The monomer–dimer gas on a three-dimensional net with coordination 2, 5 and 7

The infinite net has sites A, B and C in each cell (r₁,r₂,r₃). The bonds are A–A(0,1,0), A–A(0,0,1), A–B(−1,0,0), A–C, A–C(0,−1,−1), B–C, C–C(0,1,0) and their translates, where a bare letter means cell 0. Dimers cover bonds, no two sharing a site, with activity z = 1/2. Bound the pressure p = lim (ln Z)/N per site.

Bounds are rounded outwards (lower ones down, upper ones up). Gaps and percentages come from the printed numbers.

By Heilmann–Lieb the matching polynomial's roots are real, with squares x ≤ 4(7 − 1) = 24. So p is the mean of g(x) = ½ ln(1 + (1/2)x), whose derivatives alternate in sign. By Godsil, ⟨xᵏ⟩ counts closed walks of length 2k on the tree of self-avoiding paths.

From A, the paths of 1, 2, … steps number 7, 33, 142, 586, 2458, and the closed walks of 2, 4, … steps 7, 7² + 4×6 + 1 + 2×4 = 82, 7³ + 2×7×33 + 4×6² + 1² + 2×4² + 142 = 1124, then 16648 and 258246.
From B, the paths of 1, 2, … steps number 2, 10, 52, 230, 966, and the closed walks of 2, 4, … steps 2, 2² + 6 + 4 = 14, 2³ + 2×2×10 + 6² + 4² + 52 = 152, then 1986 and 28568.
From C, the paths of 1, 2, … steps number 5, 21, 98, 432, 1842, and the closed walks of 2, 4, … steps 5, 5² + 2×6 + 1 + 2×4 = 46, 5³ + 2×5×21 + 2×6² + 1² + 2×4² + 98 = 538, then 7180 and 103850.
With six rings of 4 bonds per cell, the mean first departs from that on the tree of all non-reversing paths at k = 4: 25862/3 − 8×6/3 = 25814/3.

For k = 0, 1, …, the moments mₖ = ⟨xᵏ⟩ begin 1, 14/3, 142/3, 1814/3, 25814/3, 390664/3, 6148630/3, 33137524. The means of (24 − x)xᵏ begin 58/3, 194/3, 1594/3, 17722/3, 228872/3, 3227306/3.

A Gauss, Radau or Lobatto rule replaces the spectrum by a few weighted nodes with the same moments up to order K, fixing none, one or both ends of x's range as nodes. The others are the roots of a polynomial that is orthogonal under the weight which vanishes at those ends. The rule integrates a Hermite interpolant of g, whose remainder has one sign, so rules with a node at 0 give lower bounds and the others upper bounds.
K = 1: Lobatto gives (29/36) g(0) + (7/36) g(24), so p ≥ 0.249.
   Gauss gives g(14/3), so p ≤ 0.602.
K = 2: Radau gives (115/213) g(0) + (98/213) g(71/7), so p ≥ 0.414.
   Radau gives 0.9360 g(97/29) + (115/1797) g(24) ≈ 0.4600 + 0.0821, so p ≤ 0.543.
K = 3: Lobatto gives 0.4776 g(0) + 0.49864 g(797/97) + (109/4593) g(24) ≈ 0 + 0.407 + 0.030, so p ≥ 0.437.
   Gauss, from the roots of 115x² − 1727x + 2616, gives 0.7450 g(1.709) + 0.2550 g(13.31) ≈ 0.2301 + 0.2595, so p ≤ 0.490.
K = 4: Radau, from the roots of 327x² − 6488x + 23437, gives 0.3685 g(0) + 0.4702 g(4.749) + 0.1613 g(15.09) ≈ 0 + 0.2859 + 0.1730, so p ≥ 0.458.
   Radau, from the roots of 3426x² − 44915x + 56077, gives 0.6939 g(1.397) + 0.2970 g(11.71) + 0.009078 g(24) ≈ 0.184 + 0.286 + 0.012, so p ≤ 0.482.
K = 5: Lobatto, from the roots of 224308x² − 4038075x + 12688171, gives 0.3394 g(0) + 0.46313 g(4.056) + 0.19401 g(13.95) + 0.0034347 g(24) ≈ 0 + 0.257 + 0.201 + 0.004, so p ≥ 0.462.
   Gauss, from the roots of 103652x³ − 2545503x² + 14771719x − 11122456, gives 0.57598 g(0.8823) + 0.31207 g(7.535) + 0.11195 g(16.14) ≈ 0.1052 + 0.2437 + 0.1234, so p ≤ 0.473.

Gaps are relative to the last row's midpoint, p ≈ 0.468, and K = 9 is skipped.
K | p ≥ | p ≤ | gap/p
6 | 0.4664 | 0.4710 | 0.98%
7 | 0.4671 | 0.4693 | 0.47%
8 | 0.46798 | 0.46897 | 0.21%
10 | 0.46831 | 0.46854 | 0.049%
11 | 0.46834 | 0.46846 | 0.026%
These rules and 11 exact moments took 1 s. The Mayer series begins 7/6 − 71/24 + 907/72 − 12907/192 ≈ −56.42, with growing terms. At K = 8, knowing only x ≤ 48 gives p ≤ 0.46911, and having no ceiling p ≤ 0.46925, which multiply the gap by 1.1 and 1.3.

The covered share of the sites is ρ = ⟨zx/(1 + zx)⟩. Its derivatives in x alternate too, and the rules without the top node are Padé approximants. These are the first few.
ρ ≤ 14z/(3 + 14z) = 0.7000
ρ ≥ 98z/(21 + 213z) ≥ 0.3843
ρ ≤ (1610z + 7848z²)/(345 + 5181z + 7848z²) ≤ 0.5650
ρ ≥ (4578z + 44398z²)/(981 + 19464z + 70311z²) ≥ 0.4732
ρ ≤ (1451128z + 20918458z² + 33367368z³)/(310956 + 7636509z + 44315157z² + 33367368z³) ≤ 0.5226
K = 11 gives 0.50597 ≤ ρ ≤ 0.50682. The Bethe approximation, which ignores rings, gives p ≈ 0.46825, and that lies 0.019% of p below the lower bound.